Which orbitals give the best lower bound from a few operators: the π electrons of thioformamide with its C–S bond stretched to 1.85 Å

Thioformamide (CH₃NS, SMILES NC=S), with its C–S bond stretched from 1.63 to 1.85 Å. Bond lengths in Å: N–C 1.34. We keep 4 electrons in 3 atom-centred combinations of RHF/cc-pVDZ orbitals, and freeze the other 28. They are 1 = p(N), 2 = p(C), 3 = p(S).

Let a_p and b_p remove an up and a down electron from orbital p, and E_pq = a_p†a_q + b_p†b_q. Then H = Σ h_pq E_pq + ½ Σ (pq|rs) (E_pq E_rs − δ_qr E_ps) is defined by these rounded integrals, with h_pq = h_qp and (pq|rs) = (qp|rs) = (rs|pq). Any others are set to zero. That can drop small repulsion integrals, apart from their mean field, which we add to h. With that and the rounding, this H is only a model of the active space. Energies are in millihartree.
h11 = −1478, h22 = −1241, h33 = −1107, h12 = −128, h13 = 4, h23 = −72
(11|11) = 691, (11|22) = 339, (11|33) = 181, (22|22) = 622, (22|33) = 261, (33|33) = 464
(12|12) = 5, (23|23) = 4
(11|12) = −8, (11|13) = 7, (11|23) = −6, (22|12) = −8, (22|23) = −13, (33|12) = −4, (33|13) = 3

E₀ is the lowest energy of this finite-basis H for 4 electrons with total spin 0. ⟨H⟩ is linear in the moments γ_pq = ⟨E_pq⟩ and Γ(pq|rs) = ⟨E_pq E_rs⟩ − δ_qr γ_ps, the spin-free one- and two-electron reduced density matrices (RDMs). As H is real, we can take the state to be real, with γ_pq = γ_qp and Γ(pq|rs) = Γ(rs|pq) = Γ(qp|sr). Minimizing ⟨H⟩ over all values of the moments that meet a chosen set of necessary conditions is a semidefinite program, and gives a lower bound (the variational 2-RDM method, or bootstrap).

Our operators are the excitations E_pq, the triplet excitations M_pq = √6 b_p†a_q, the singlet pairs S_pq = b_q a_p + b_p a_q, the triplet pairs T_pq = √6 a_q a_p, the hole pairs S† and T†, and c_p = √2 a_p and c†. The square roots only clear fractions. Averaging a state over all directions of its spin leaves γ and Γ unchanged, so we always do so, for trial states too. Then γ and Γ determine the averages of our operators' products. Normal ordering gives
⟨E_pq†E_rs⟩ = δ_pr γ_qs + Γ(qp|rs)
⟨M_pq†M_rs⟩ = 3δ_pr γ_qs − Γ(qp|rs) − 2Γ(qs|rp)
⟨S_pq†S_rs⟩ = Γ(pr|qs) + Γ(ps|qr)
⟨T_pq†T_rs⟩ = Γ(pr|qs) − Γ(ps|qr)
⟨c_p†c_q⟩ = γ_pq
For holes, replace γ_pq by 2δ_pq − γ_pq, and add 2δ_pq w_rs + 2δ_rs w_pq − δ_ps w_rq − δ_rq w_ps to each Γ(pq|rs), where w = δ − γ.

The N-representability conditions that we impose are:
- Sum rules, two for the number of electrons and one for the total spin: R = Σ γ_pp − 4, R_pq = Σ_r Γ(pq|rr) − 3γ_pq and V_pq = Σ_r Γ(pr|rq) are zero.
- Box bounds: 0 ≤ γ_pp ≤ 2, 0 ≤ Γ(pp|qq) ≤ 4, and any other γ is within ±1 and Γ within ±2.
- ⟨A†A⟩ ≥ 0 for each single operator A above.
- The square O†O has ⟨O†O⟩ ≥ 0 for every real combination O of the operators in a chosen basis, so that their moment matrix ⟨A†B⟩ is positive semidefinite. It has a block for each type of operator, and the constant 1 counts as type E. Complete blocks give the P (S, T), Q (S†, T†) and G (E, M) conditions. With only two holes, Q alone would already be exact.

This H is small enough to diagonalize, so we do that first. To make a trial state, we take the main kets of the exact lowest state, and optimize and round their amplitudes. This trial state, which we don't normalize, gives an upper bound. In its kets, pq creates the singlet pair a_p†b_q† + a_q†b_p†, and pp creates a_p†b_p†.
ψ = 100|11 33⟩ + 63|12 33⟩ + 59|11 23⟩ − 30|13 22⟩ + 18|22 33⟩ + 15|11 22⟩
Its energy is U ≈ −3570.083, and its correlation energy, counted from the determinant of its most occupied natural orbitals, is 15.7. The orbitals hold 1.62, 0.72 and 1.66 electrons. By the gap we mean U minus the lower bound, and by a gain or loss a rise or fall of the lower bound. We also solve with complete blocks beforehand, and use that bound and E₀ to judge our progress and decide when to stop.

We start with an empty basis. The bound is then −3883.

A complete block is the same condition in any orbitals, but a few operators are not, and nor are the box bounds. We add up to 10 operators in these orbitals, and then start again in localized orbitals that span the same space. To set that budget, we made a first run in each set of orbitals, not shown here. Each could go past 10 operators while its gap was still large, but had to stop once it had 22 or more. They added 13 and 10 respectively. We took the smallest number, but at least 10. At each step we look for single operators or small groups that would rule out the current minimizer, and shortlist them, mainly by cheap estimates that use ψ. We try each candidate by solving again, and keep the one that raises the bound most per operator. Those that we show or work through are picked afterwards: the winner, and a sample that favours large gains and violations. Choices are made before rounding, and ties or very near ties are broken arbitrarily. Gains, losses and computed bounds follow from the rounded gaps, so a very small gain or loss shows as zero. Moments, matrix entries, weights and other diagnostics are each rounded from unrounded values, so they can disagree in the last digits, or show as zero when small. Numbers are computed in floating point unless they are called proved. Proved bounds are rounded outwards, and the windows between them come from the printed numbers, as do percentages. By the minimizer we mean the optimal moments, taken near their analytic centre if they aren't unique.

The dual solution is a certificate: it writes ⟨H⟩ as the bound plus nonnegative terms, such as weighted squares. A term's slack is its value in ψ, so the slacks add up to the gap and show where the bound, or ψ, falls short. In a tight certificate, an operator's square can therefore have a large weight only if the operator nearly annihilates ψ. A certificate's split into squares isn't unique, so squares that we quote in different places can come from different splits.

Step 1. The gap is 313. We try 22 candidates, and show 9.
(a) The minimizer has Γ(22|23) = 2 (0.20 in ψ; coefficient −26 in ⟨H⟩, counting every term with this moment), γ22 = 1, γ23 = 1, γ33 = 1, Γ(22|22) = 0 and Γ(23|32) = 1. For O = E22 − 0.8 E23,
⟨O†O⟩ = [γ22 + Γ(22|22)] + 0.64[γ33 + Γ(23|32)] − 1.6[γ23 + Γ(22|23)] = 1.00 + 1.28 − 4.80 = −2.52, against 0.53 in ψ.
Adding E22 and E23 would constrain γ23 and Γ(22|23), whose box-bound terms have slack 52 + 47 = 99. They gain 41.
(b) The minimizer has Γ(13|32) = −2 (−0.81 in ψ; coefficient 0 in ⟨H⟩), Γ(11|33) = 2, Γ(12|33) = 1, Γ(13|31) = −1 and Γ(22|33) = 1. For O = T23 − 0.6 T13,
⟨O†O⟩ = [Γ(22|33) − Γ(23|32)] + 0.36[Γ(11|33) − Γ(13|31)] − 1.2[Γ(12|33) − Γ(13|32)] = 0.00 + 1.08 − 3.60 = −2.52, against 0.09 in ψ.
Adding T13 and T23 would constrain Γ(13|32), whose box-bound term has slack 10. They gain 64.
(c) The minimizer has γ12 = 1 (0.68 in ψ; coefficient −256 in ⟨H⟩) and γ11 = 2 (1.62 in ψ). For O = c1† + 0.6 c2†,
⟨O†O⟩ = [2 − γ11] + 0.36[2 − γ22] − 1.2γ12 = 0.00 + 0.36 − 1.20 = −0.84, against 0.032 in ψ.
Adding c1† and c2† would constrain γ12, whose box-bound term has slack 91. They gain 64.
Gains from other candidates: E13 and E23 → 55; M12 and M21 → 10; M22 and M32 → 51; M23 and M32 → 8; S22† and S33† → 8; S23† and S33† → 37.
We keep T13 and T23. To see why T23 and T13 go together, note that T23|12 33⟩ = T13|11 33⟩. These kets have amplitudes 63 and 100 in ψ, so they cancel in T23 − 0.63 T13. Its square averages to 0.11 in ψ, against 1.1 for T23 alone. The new certificate has T13 in the square of T23 − 0.85 T13, with weight 55.

Step 2. The gap is 248.7. We try 22 candidates, and show 10.
(a) The minimizer has Γ(23|33) = −1 (0.57 in ψ; coefficient 0 in ⟨H⟩), γ22 = 0.84, γ23 = 1, γ33 = 2, Γ(22|33) = 1.68, Γ(23|32) = −0.84 and Γ(33|33) = 2. For O = M32 − M33,
⟨O†O⟩ = [3γ22 − 2Γ(22|33) − Γ(23|32)] + [3γ33 − 3Γ(33|33)] − 2[3γ23 − 3Γ(23|33)] = 0.00 + 0.00 − 12.00 = −12.00, against 0.8 in ψ.
Adding M32 and M33 would constrain γ23, whose box-bound term has slack 52. They gain 38.0.
(b) The minimizer has Γ(23|23) = −2 (0.11 in ψ; coefficient 4 in ⟨H⟩), Γ(11|23) = 2 (1.13 in ψ; coefficient −12 in ⟨H⟩), γ11 = 1.16 and Γ(11|11) = 0.32. For O = E32 − 0.8 E11 + 0.8 E23,
⟨O†O⟩ = [γ22 + Γ(23|32)] + 0.64[γ11 + Γ(11|11)] + 0.64[γ33 + Γ(23|32)] − 2.88Γ(11|23) + 1.6Γ(23|23) = 0.00 + 0.95 + 0.74 − 5.76 − 3.20 = −7.27, against 0.33 in ψ.
Adding E11, E23 and E32 would constrain Γ(11|23) and Γ(23|23), whose box-bound terms have slack 10 + 8 = 18. They gain 46.8.
Gains from other candidates: the constant and E32 → 51.8; E22 and E23 → 52.3; E22, E23 and E32 → 60.3; M11 and M31 → 15.9; M12 and M21 → 10.0; M31, M32 and M33 → 54.1; S23† and S33† → 38.0; T12 → 96.7.
We keep T12, which takes a triplet pair from p(N) and p(C). Note that T12|11 23⟩ = T13|11 33⟩. These kets have amplitudes 59 and 100 in ψ, so they cancel in T12 − 0.59 T13. Its square averages to 0.10 in ψ, against 1.0 for T12 alone. The new certificate has T12 in the square of T12 − 0.62 T13 − 0.03 T23, with weight 44.

Step 3. The gap is 152.0. We try 22 candidates, and show 12.
(a) The minimizer has Γ(23|33) = −2 (0.57 in ψ; coefficient 0 in ⟨H⟩). For A = M32 and B = M33,
⟨A†A⟩ = 3γ22 − 2Γ(22|33) − Γ(23|32) = 0
⟨A†B⟩ = 3γ23 − 3Γ(23|33) = 8, ⟨B†B⟩ = 3γ33 − 3Γ(33|33) = 1.29
So O = A − 0.9B has ⟨O†O⟩ = −13, against 0.7 in ψ.
Adding M32 and M33 would constrain Γ(23|33), whose box-bound term has slack 16. They gain 40.9.
(b) The minimizer has Γ(22|23) = 2 (0.20 in ψ; coefficient −26 in ⟨H⟩). For A = M32 and B = M22,
⟨A†A⟩ = 3γ22 − 2Γ(22|33) − Γ(23|32) = 0
⟨A†B⟩ = −3Γ(22|23) = −6, ⟨B†B⟩ = 3γ22 − 3Γ(22|22) = 2.89
So O = A + 0.8B has ⟨O†O⟩ = −7.8, against 0.32 in ψ.
Adding M22 and M32 would constrain Γ(22|23), whose box-bound term has slack 36. They gain 50.8.
(c) The minimizer has Γ(23|33) = −2 (0.57 in ψ; coefficient 0 in ⟨H⟩), γ22 = 0.96, γ23 = 0.67, γ33 = 1.57, Γ(22|33) = 1.50, Γ(23|32) = −0.11 and Γ(33|33) = 1.14. For O = S33† + 0.9 S23†,
⟨O†O⟩ = [4 − 4γ33 + 2Γ(33|33)] + 0.81[2 − γ22 − γ33 + Γ(22|33) + Γ(23|32)] + 1.8[2Γ(23|33) − 2γ23] = 0.00 + 0.70 − 9.61 = −8.91, against 0.21 in ψ.
Adding S23† and S33† would constrain Γ(23|33), whose box-bound term has slack 16. They gain 41.0.
Gains from other candidates: E22 and E23 → 37.5; E22, E23 and E32 → 47.9; E22, E23 and E33 → 54.6; E22 and E32 → 27.3; M12, M32 and M33 → 56.8; S22 and S23 → 50.5; S11† and S13† → 12.1; S11† and S22† → 10.0; S22† and S23† → 27.7.
We keep M22 and M32. The operator M22 + 2 M32 puts an electron into the bonding combination of p(C) and p(S), φ2 + 2φ3 (where φ_p is orbital p), which already holds 1.98 electrons. So its square averages to only 0.19 in ψ, against 1.6 for M22 alone. The new certificate has M22 in the square of M32 + 0.07 M22, with weight 65, and its cross terms with M22 supply all of the coefficient −26 of Γ(22|23) in ⟨H⟩.

Step 4. The gap is 101.2. We try 22 candidates, and show 11.
Terms with most slack, taking at most one from each block: the square of T23 − 0.94 T13 + 0.32 T12 with weight 54 has 18; 8.0(2 + Γ(11|13)) has 14; the square of M32 + 0.07 M22 with weight 65 has 11.
(a) The minimizer has Γ(12|12) = −2 (0.13 in ψ; coefficient 5 in ⟨H⟩). For A = M21, B = M12, C = M23 and D = M31,
⟨A†A⟩ = 3γ11 − 2Γ(11|22) − Γ(12|21) = 1.43
⟨A†B⟩ = −3Γ(12|12) = 6, ⟨B†B⟩ = 3γ22 − 2Γ(11|22) − Γ(12|21) = 0.01
⟨A†C⟩ = 3γ13 − Γ(12|23) − 2Γ(13|22) = −4.60, ⟨B†C⟩ = −3Γ(12|32) = 0, ⟨C†C⟩ = 3γ33 − 2Γ(22|33) − Γ(23|32) = 2.01
⟨A†D⟩ = −2Γ(11|23) − Γ(12|31) = −4.11, ⟨B†D⟩ = −3Γ(12|13) = 0, ⟨C†D⟩ = −3Γ(13|23) = 0, ⟨D†D⟩ = 3γ11 − 2Γ(11|33) − Γ(13|31) = 1.13
So O = A − 0.8B + 0.5C + 0.5D has ⟨O†O⟩ = −16, against 2.9 in ψ.
Adding M12, M21, M23 and M31 would constrain Γ(12|12), Γ(11|23), Γ(13|32), Γ(23|23) and Γ(12|23), whose box-bound terms have slack 11 + 10 + 10 + 8 + 8 = 47. They gain 71.4.
(b) The minimizer has Γ(12|31) = 0.11 (−0.78 in ψ; coefficient 0 in ⟨H⟩), Γ(11|23) = 2 (1.13 in ψ; coefficient −12 in ⟨H⟩), Γ(22|33) = 1.52 (1.02 in ψ), γ11 = 1.43, γ22 = 0.95, Γ(11|11) = 0.85 and Γ(23|32) = −0.20. For O = M32 + 0.7 M11,
⟨O†O⟩ = [3γ22 − 2Γ(22|33) − Γ(23|32)] + 0.49[3γ11 − 3Γ(11|11)] − 1.4[Γ(11|23) + 2Γ(12|31)] = 0.01 + 0.85 − 3.11 = −2.25, against 1.4 in ψ.
Adding M11 would constrain Γ(11|23), whose box-bound term has slack 10. It gains 8.6.
(c) The minimizer has Γ(23|23) = −2 (0.11 in ψ; coefficient 4 in ⟨H⟩) and γ33 = 1.62. For O = M32 − 0.8 M23,
⟨O†O⟩ = [3γ22 − 2Γ(22|33) − Γ(23|32)] + 0.64[3γ33 − 2Γ(22|33) − Γ(23|32)] + 4.8Γ(23|23) = 0.01 + 1.29 − 9.60 = −8.30, against 2.7 in ψ.
Adding M23 would constrain Γ(23|23), whose box-bound term has slack 8. It gains 8.2.
Gains from other candidates: E13 and E23 → 8.7; M12 and M21 → 16.7; M12, M21 and M23 → 51.3; M21, M23 and M31 → 36.5; M31 → 15.0; S11 and S13 → 10.6; S11† and S13† → 12.2; S12† and S23† → 6.4.
We keep M12, M21, M23 and M31. Note that M22|11 23⟩ = M23|11 33⟩. These kets have amplitudes 59 and 100 in ψ, so they cancel in M22 − 0.59 M23. Its square averages to 1.2 in ψ, against 1.6 for M22 alone. The new certificate has M23 in the square of M22 − 0.76 M21 − 0.67 M23 − 0.09 M12 + …, with weight 27, and its cross terms with M23 supply −110 of the coefficient −144 of γ23 in ⟨H⟩.

Step 5. The gap is 29.79. We try 3 candidates.
Slack in each block or other part of the certificate, leaving out any that rounds to zero: box bounds 13.6, single operators 7.8, M 4.2, T 4.2.
The off-diagonal moments that lower the minimizer's energy most, relative to ψ, are Γ(11|13) = −2 (−0.31 in ψ; coefficient 14 in ⟨H⟩), γ12 = 0.71 (0.68 in ψ; coefficient −256 in ⟨H⟩) and Γ(22|23) = 0.25 (0.20 in ψ; coefficient −26 in ⟨H⟩).
As a check, we then solve for each operator not yet in block M, with these gains: M11 → 15.38; M13 → 7.37; M33 → 15.38.
The best of these is also the best of our candidates. We keep M11, which flips the spin in p(N). The operator M11 + 0.5 M21 puts an electron into the bonding combination of p(N) and p(C), φ1 + 0.5φ2, which already holds 1.98 electrons. So its square averages to only 0.037 in ψ, against 1.1 for M11 alone. The new certificate has M11 in the square of M12 + 0.56 M22 − 0.53 M11 − 0.32 M21 + …, with weight 44, and its cross terms with M11 supply −142 of the coefficient −256 of γ12 in ⟨H⟩.

With 10 operators added, the bound is −3584.49 and the gap is 14.41.

For a proof in whole numbers, we take the conditions that we chose, and leave out operators or split blocks wherever that loses little. We then search for whole numbers near their sum-of-squares certificate for 20⟨H⟩, by lattice reduction and simulated annealing, having found nothing good enough for 2⟨H⟩, 4⟨H⟩ or 10⟨H⟩. Each Gram matrix Z below is given by its lower triangle. It is positive semidefinite, since in Gaussian elimination every pivot is positive, and so Σ Z_AB ⟨A†B⟩ ≥ 0.

M12: 1692
M32: −47 925
M22: 99 362 593
M21: −17 −390 −543 530
M31: 0 −471 −189 285 528
M11: −587 −180 −214 143 −27 328
M23: 390 −13 −275 256 0 −65 289
Pivots: 1692, 924, 443, 25, 15, 0.12, 0.07

T23: 466
T13: −273 160
Pivots: 466, 0.07

Single squares, with |O|² = O†O: 1849|S33†|² + 1816|S11†|²
Sum rules: −14258 R + 4065 R11 − 1496 R12 + 458 R13 + 6731 R22 + 410 R23 + 451 R33 + 197 V11 − 1488 V12 − 338 V13 + 1269 V22 − 410 V23 + 491 V33
Subtract the averages of all these from 20⟨H⟩. For example, these coefficients of 20⟨H⟩ split as follows:
γ12: −5120 = −9606 (M) + 4488 (sum rules) − 2 (remainder)
γ13: 160 = 1536 (M) − 1374 (sum rules) − 2 (remainder)
γ23: −2880 = −1650 (M) − 1230 (sum rules)
Γ(11|12): −320 = 2664 (M) − 2984 (sum rules)
Γ(11|13): 280 = 162 (M) + 120 (sum rules) − 2 (remainder)
Γ(11|23): −240 = −650 (M) + 410 (sum rules)
Γ(12|22): −320 = 2664 (M) − 2984 (sum rules)
Γ(12|33): −160 = 1884 (M) − 546 (T) − 1496 (sum rules) − 2 (remainder)
Γ(13|33): 120 = 120 (sum rules)
Γ(22|23): −520 = −522 (M) + 2 (remainder)
The remainder is −71692 − γ11 − 2γ12 − 2γ13 + γ22 − 2Γ(11|13) − 2Γ(12|12) − 2Γ(12|33) − Γ(22|22) + 2Γ(22|23) + 2Γ(23|23), which by the box bounds is at least −71722.
So E₀ ≥ −71722/20. The computed bound was −3584.49, so this shorter proof gives up 1.61.

With the trial state, we have proved −3586.10 ≤ E₀ ≤ −3570.08, a window of 16.02, or 1.0 times ψ's correlation energy. Our earlier diagonalization gave E₀ ≈ −3570.09, so the lower bound is off by 16.01 and the upper by 0.01.

Now take localized orbitals. In terms of the first set of orbitals χ, they are:
1 = π(N–C) ≈ 0.91χ1 + 0.42χ2 − 0.08χ3
2 = π(C–S) ≈ −0.09χ1 + 0.38χ2 + 0.92χ3
3 = π*(N–C–S) ≈ 0.41χ1 − 0.82χ2 + 0.39χ3
The integrals are rounded afresh, so E₀ may change a little:
h11 = −1527, h22 = −1172, h33 = −1126, h12 = −52, h13 = −35, h23 = 71
(11|11) = 573, (11|22) = 219, (11|33) = 404, (22|22) = 412, (22|33) = 311, (33|33) = 487
(12|12) = 9, (13|13) = 90, (23|23) = 64
(11|12) = −5, (11|13) = 97, (11|23) = −71, (22|13) = −39, (22|23) = 48, (33|12) = 26, (33|13) = −42, (33|23) = −78
(12|13) = −22, (12|23) = −16, (13|23) = 10

As before, we first diagonalize H, solve with complete blocks, and make a trial state:
ψ = 100|11 22⟩ − 10|22 33⟩ − 9|11 33⟩ − 2|11 23⟩ − 2|13 22⟩
Its energy is U ≈ −3569.277, and its correlation energy, counted from its first ket, is 14.3. The orbitals hold 1.98, 1.98 and 0.04 electrons.

With the same starting basis, the bound is −5689.

Step 1. The gap is 2120. We try 22 candidates, and show 12.
Terms with most slack: 203(2 + Γ(11|13)) has 397; 187(2 + Γ(22|23)) has 367.
(a) The minimizer has Γ(11|13) = −2 (−0.04 in ψ; coefficient 194 in ⟨H⟩), γ13 = 0.67 (−0.04 in ψ; coefficient −70 in ⟨H⟩), γ11 = 2, γ33 = 0, Γ(11|11) = 2, Γ(11|33) = 0 and Γ(13|31) = 0. For O = M11 − M13,
⟨O†O⟩ = [3γ11 − 3Γ(11|11)] + [3γ33 − 2Γ(11|33) − Γ(13|31)] − 2[3γ13 − 3Γ(11|13)] = 0.00 + 0.00 − 16.02 = −16.02, against less than 0.1 in ψ.
Adding M11 and M13 would constrain Γ(11|13), whose box-bound term has slack 397. They gain 707.
(b) For O = S11† + S13†,
⟨O†O⟩ = [4 − 4γ11 + 2Γ(11|11)] + [2 − γ11 − γ33 + Γ(11|33) + Γ(13|31)] + 2[2Γ(11|13) − 2γ13] = 0.00 + 0.00 − 10.68 = −10.68, against less than 0.1 in ψ.
Adding S11† and S13† would constrain Γ(11|13), whose box-bound term has slack 397. They gain 707.
(c) The minimizer has Γ(11|13) = −2 (−0.04 in ψ; coefficient 194 in ⟨H⟩) and Γ(22|23) = −2 (−0.04 in ψ; coefficient 96 in ⟨H⟩). For A = M13, B = M23, C = M11 and D = M22,
⟨A†A⟩ = 3γ33 − 2Γ(11|33) − Γ(13|31) = 0
⟨A†B⟩ = −2Γ(12|33) − Γ(13|32) = 6, ⟨B†B⟩ = 3γ33 − 2Γ(22|33) − Γ(23|32) = 0
⟨A†C⟩ = 3γ13 − 3Γ(11|13) = 8, ⟨B†C⟩ = −Γ(11|23) − 2Γ(12|31) = −2, ⟨C†C⟩ = 3γ11 − 3Γ(11|11) = 0
⟨A†D⟩ = −2Γ(12|23) − Γ(13|22) = −2, ⟨B†D⟩ = 3γ23 − 3Γ(22|23) = 8, ⟨C†D⟩ = −Γ(11|22) − 2Γ(12|21) = 0, ⟨D†D⟩ = 3γ22 − 3Γ(22|22) = 0
So O = A − B − 0.7C + 0.7D has ⟨O†O⟩ = −40, against 0.1 in ψ.
Adding M11, M13, M22 and M23 would constrain Γ(11|13), Γ(22|23), Γ(13|22), Γ(11|23) and 2 more, whose box-bound terms have slack 397 + 367 + 210 + 196 + 144 = 1314. They gain 1502.
Gains from other candidates: E13, E23, E31 and E33 → 591; M11, M13 and M23 → 946; M11 and M21 → 20; M22 and M23 → 634; M22 and M32 → 356; M23 and M33 → 130; S12, S13, S23 and S33 → 1100; S13, S22 and S33 → 336; S22† and S23† → 634.
We keep M11, M13, M22 and M23. Since M13 puts an electron into the nearly full π(N–C), it nearly annihilates ψ, and its square averages to only 0.059 there. The new certificate has M13 in the square of M11 − 0.89 M13 + 0.25 M23 − 0.09 M22, with weight 52, and its cross terms with M13 supply 46 of the coefficient 52 of Γ(12|33) in ⟨H⟩.

Step 2. The gap is 618. We try 22 candidates.
Off the diagonal, the energy is lowered most by Γ(11|23) = 2 (−0.07 in ψ; coefficient −142 in ⟨H⟩), Γ(13|13) = −2 (−0.20 in ψ; coefficient 90 in ⟨H⟩), Γ(23|23) = −2 (−0.18 in ψ; coefficient 64 in ⟨H⟩) and γ12 = 1 (0.00 in ψ; coefficient −104 in ⟨H⟩).
As a check, we then solve for each operator not yet in block M, with these gains: M12 → 176; M21 → 200; M31 → 197; M32 → 157; M33 → 0.
The best of these is also the best of our candidates. We keep M21, which moves an electron from π(N–C) to π(C–S) and flips its spin. Since M21 puts an electron into the nearly full π(C–S), it nearly annihilates ψ, and its square averages to only 0.050 there. The new certificate has M21 in the square of M21 + 0.54 M11 + 0.49 M23 + 0.23 M13 + …, with weight 31, and its cross terms with M21 supply all of the coefficient −44 of Γ(12|13) in ⟨H⟩.

Step 3. The gap is 418. We try 22 candidates, and show 11.
(a) The minimizer has Γ(12|12) = −2 (0.02 in ψ; coefficient 9 in ⟨H⟩), Γ(23|23) = −2 (−0.18 in ψ; coefficient 64 in ⟨H⟩), Γ(13|13) = −2 (−0.20 in ψ; coefficient 90 in ⟨H⟩), γ11 = 2, γ22 = 2, γ33 = 0, Γ(11|11) = 2, Γ(22|22) = 2 and Γ(33|33) = 0. For O = S11† + S22† + 0.7 S33†,
⟨O†O⟩ = [4 − 4γ11 + 2Γ(11|11)] + [4 − 4γ22 + 2Γ(22|22)] + 0.49[4 − 4γ33 + 2Γ(33|33)] + 4Γ(12|12) + 2.8Γ(13|13) + 2.8Γ(23|23) = 0.00 + 0.00 + 1.96 − 8.00 − 5.60 − 5.60 = −17.24, against 1.0 in ψ.
Adding S11†, S22† and S33† would constrain Γ(13|13), Γ(23|23) and Γ(12|12), whose box-bound terms have slack 162 + 117 + 18 = 297. They gain 308.
(b) The minimizer has Γ(11|33) = 0 and Γ(13|31) = 0. For O = M13 − 0.6 M31,
⟨O†O⟩ = [3γ33 − 2Γ(11|33) − Γ(13|31)] + 0.36[3γ11 − 2Γ(11|33) − Γ(13|31)] + 3.6Γ(13|13) = 0.00 + 2.16 − 7.20 = −5.04, against 1.5 in ψ.
Adding M31 would constrain Γ(13|13), Γ(13|23) and Γ(11|23), whose box-bound terms have slack 162 + 40 + 1 = 203. It gains 194.
(c) The minimizer has Γ(11|22) = 4 and Γ(12|21) = −2. For O = M12 − M21,
⟨O†O⟩ = [3γ22 − 2Γ(11|22) − Γ(12|21)] + [3γ11 − 2Γ(11|22) − Γ(12|21)] + 6Γ(12|12) = 0.00 + 0.00 − 12.00 = −12.00, against 0.2 in ψ.
Adding M12 would constrain Γ(12|32), Γ(12|12), Γ(11|23) and γ23, whose box-bound terms have slack 64 + 18 + 1 + 1 = 84. It gains 82.
Gains from other candidates: E13 and E31 → 148; M12, M31 and M32 → 410; M32 → 209; S11, S22 and S33 → 228; S11 and S33 → 125; S22 and S33 → 98; S11† and S33† → 171; S13† and S22† → 64.
We keep M32, which moves an electron from π(C–S) to π*(N–C–S) and flips its spin.

Step 4. The gap is 209.4. We try 22 candidates, and show 10.
Terms with most slack: 90(2 + Γ(13|13)) has 162.
(a) The minimizer has Γ(13|13) = −2 (−0.20 in ψ; coefficient 90 in ⟨H⟩), Γ(12|12) = −2 (0.02 in ψ; coefficient 9 in ⟨H⟩), Γ(11|11) = 1.73, Γ(22|22) = 1.56, Γ(23|23) = −0.44 and Γ(33|33) = 0.29. For O = S33 + 0.9 S11 + 0.7 S22,
⟨O†O⟩ = 2Γ(33|33) + 1.62Γ(11|11) + 0.98Γ(22|22) + 3.6Γ(13|13) + 2.8Γ(23|23) + 2.52Γ(12|12) = 0.58 + 2.80 + 1.53 − 7.20 − 1.23 − 5.04 = −8.56, against 4.1 in ψ.
Adding S11, S22 and S33 would constrain Γ(13|13) and Γ(12|12), whose box-bound terms have slack 162 + 18 = 180. They gain 126.8.
(b) The minimizer has γ11 = 1.87, γ33 = 0.37 and Γ(13|31) = −0.23. For O = E13 + 0.7 E31,
⟨O†O⟩ = [γ33 + Γ(13|31)] + 0.49[γ11 + Γ(13|31)] + 1.4Γ(13|13) = 0.14 + 0.80 − 2.80 = −1.86, against 0.71 in ψ.
Adding E13 and E31 would constrain Γ(13|13), whose box-bound term has slack 162. They gain 131.2.
(c) The minimizer has Γ(11|33) = 0.46. For O = M13 − 0.7 M31,
⟨O†O⟩ = [3γ33 − 2Γ(11|33) − Γ(13|31)] + 0.49[3γ11 − 2Γ(11|33) − Γ(13|31)] + 4.2Γ(13|13) = 0.42 + 2.41 − 8.40 = −5.57, against 2.1 in ψ.
Adding M31 would constrain Γ(13|13), whose box-bound term has slack 162. It gains 141.7.
Gains from other candidates: M12 → 34.7; S11 and S33 → 101.5; S11† and S12† → 3.7; S11†, S22† and S33† → 194.7; S11† and S33† → 171.1; S13† and S22† → 16.3; S22† and S23† → 12.5.
We keep M31, which moves an electron from π(N–C) to π*(N–C–S) and flips its spin.

In tables, O combines the new operators, and perhaps some already in the basis, so that its square has a negative average at the minimizer.

Step 5. The gap is 67.7. We try 22 candidates, and show 8.
Terms with most slack: the square of M23 + 0.69 M11 + 0.6 M13 − 0.52 M31 + … with weight 16 has 27; 9.0(2 + Γ(12|12)) has 18.
add | O | ⟨O†O⟩ | in ψ | gain
E12, E21 | E12 + E21 | −2.5 | 0.07 | 11.0
E12, E21, E32 | E12 + E21 − 0.3 E32 | −2.9 | 0.23 | 13.6
M12 | M12 − M21 | −11 | 0.2 | 59.5
S11, S22 | S22 + 0.9 S11 | −3.0 | 7.2 | 7.2
S11, S22, S33 | S22 + 0.9 S11 + 0.6 S33 | −5.2 | 6.4 | 15.9
S11†, S12† | S11† + 0.7 S12† | −0.82 | 0.039 | 15.6
S11†, S22† | S11† + S22† | −7.9 | 0.14 | 18.0
S22†, S33† | S22† + 0.5 S33† | −0.55 | 0.66 | 17.3
We keep M12, which moves an electron from π(C–S) to π(N–C) and flips its spin. The new certificate has M12 in the square of M12 + 0.59 M13 + 0.53 M22 − 0.03 M21 + …, with weight 59, and its cross terms with M12 supply all of the coefficient 9 of Γ(12|12) in ⟨H⟩.

Step 6. The gap is 8.21. We try 9 candidates, and show 7.
Terms with most slack: the square of M12 + 0.6 M22 + 0.54 M13 + 0.53 M11 + … with weight 52 has 5.1.
add | O | ⟨O†O⟩ | in ψ | gain
S11†, S13† | S13† + 0.9 S11† | −0.077 | 0.019 | 2.27
S11†, S22† | S22† + 0.6 S11† | −0.018 | 0.088 | 0.58
S11†, S33† | S11† + 0.2 S33† | −0.069 | 0.039 | 6.27
S12†, S22† | S22† − 0.1 S12† | −0.0014 | 0.032 | 0.03
S13†, S23† | S13† + 0.6 S23† | −0.0041 | 0.0040 | 0.03
S22†, S23† | S22† + 0.8 S23† | −0.069 | 0.021 | 1.57
S22†, S33† | S22† + 0.1 S33† | −0.066 | 0.0004 | 4.94
We keep S11† and S33†. Note that S11†|22 33⟩ = S33†|11 22⟩. These kets have amplitudes −10 and 100 in ψ, so they cancel in S11† + 0.1 S33†. Its square averages to 0 in ψ, against 0.039 for S11† alone. The new certificate has S33† in the square of S11† + 0.1 S33†, with weight 176, and its cross terms with S33† supply 73 of the coefficient 90 of Γ(13|13) in ⟨H⟩.

With 10 operators added, the bound is −3571.220 and the gap is 1.943.

For a proof in whole numbers, we take the conditions that we chose, and leave out operators or split blocks wherever that loses little. We then search for whole numbers near their sum-of-squares certificate for 100⟨H⟩, by lattice reduction and simulated annealing, having found nothing good enough for 4⟨H⟩, 10⟨H⟩, 20⟨H⟩ or 40⟨H⟩. Each Gram matrix Z below is given by its lower triangle. It is positive semidefinite, since in Gaussian elimination every pivot is positive, and so Σ Z_AB ⟨A†B⟩ ≥ 0.

M11: 14291
M23: 425 11248
M22: 8901 −4398 9001
M13: −4777 148 −1366 3631
M21: 671 1929 319 815 1436
M12: 880 759 1065 475 −150 1172
M32: −235 −1067 198 −55 −226 −143 110
M31: 144 −278 13 −286 −165 −82 36 35
Pivots: 14291, 11235, 1522, 61, 96, 4.5, 0.03, 0.004

S11†: 17548
S33†: 1821 189
Pivots: 17548, 0.03

Sum rules: −71543 R + 19417 R11 + 5936 R12 − 3362 R13 + 25501 R22 − 12580 R23 + 28315 R33 + 17010 V11 + 2368 V12 − 5038 V13 + 22102 V22 − 3020 V23 − 4344 V33
Subtract the averages of all these from 100⟨H⟩. For example, these coefficients of 100⟨H⟩ split as follows:
γ13: −7000 = −17088 (M) + 10086 (sum rules) + 2 (remainder)
γ23: 14200 = −23538 (M) + 37740 (sum rules) − 2 (remainder)
Γ(11|13): 19400 = 27798 (M) − 8400 (sum rules) + 2 (remainder)
Γ(11|23): −14200 = −1620 (M) − 12580 (sum rules)
Γ(12|21): 900 = −38212 (M) + 39112 (sum rules)
Γ(13|13): 9000 = 1716 (M) + 7284 (S†)
Γ(13|22): −7800 = −4438 (M) − 3362 (sum rules)
Γ(22|23): 9600 = 25200 (M) − 15600 (sum rules)
Γ(23|23): 6400 = 6402 (M) − 2 (remainder)
The remainder is −357120 − 2γ12 + 2γ13 − 3γ22 − 2γ23 + 7γ33 + 2Γ(11|12) + 2Γ(11|13) − 2Γ(12|13) − 2Γ(12|23) − 2Γ(12|32) + 2Γ(13|23) − 2Γ(23|23) + Γ(33|33), which by the box bounds is at least −357160.
So E₀ ≥ −357160/100. The computed bound was −3571.220, so this shorter proof gives up 0.380.

With the trial state, we have proved −3571.600 ≤ E₀ ≤ −3569.276, a window of 2.324, or 16% of ψ's correlation energy. Our earlier diagonalization gave E₀ ≈ −3569.477, so the lower bound is off by 2.123 and the upper by 0.201.

Each set of orbitals has its own trial state, and complete blocks would leave them gaps of 0.007 and 0.201. So to compare them, we give how far each gap is above that:
operators added, at most | atom-centred orbitals | localized orbitals
0 | 313 | 2120
2 | 248.7 | 2120
4 | 152.0 | 618
6 | 101.2 | 209.2
8 | 101.2 | 8.01
10 | 14.40 | 1.742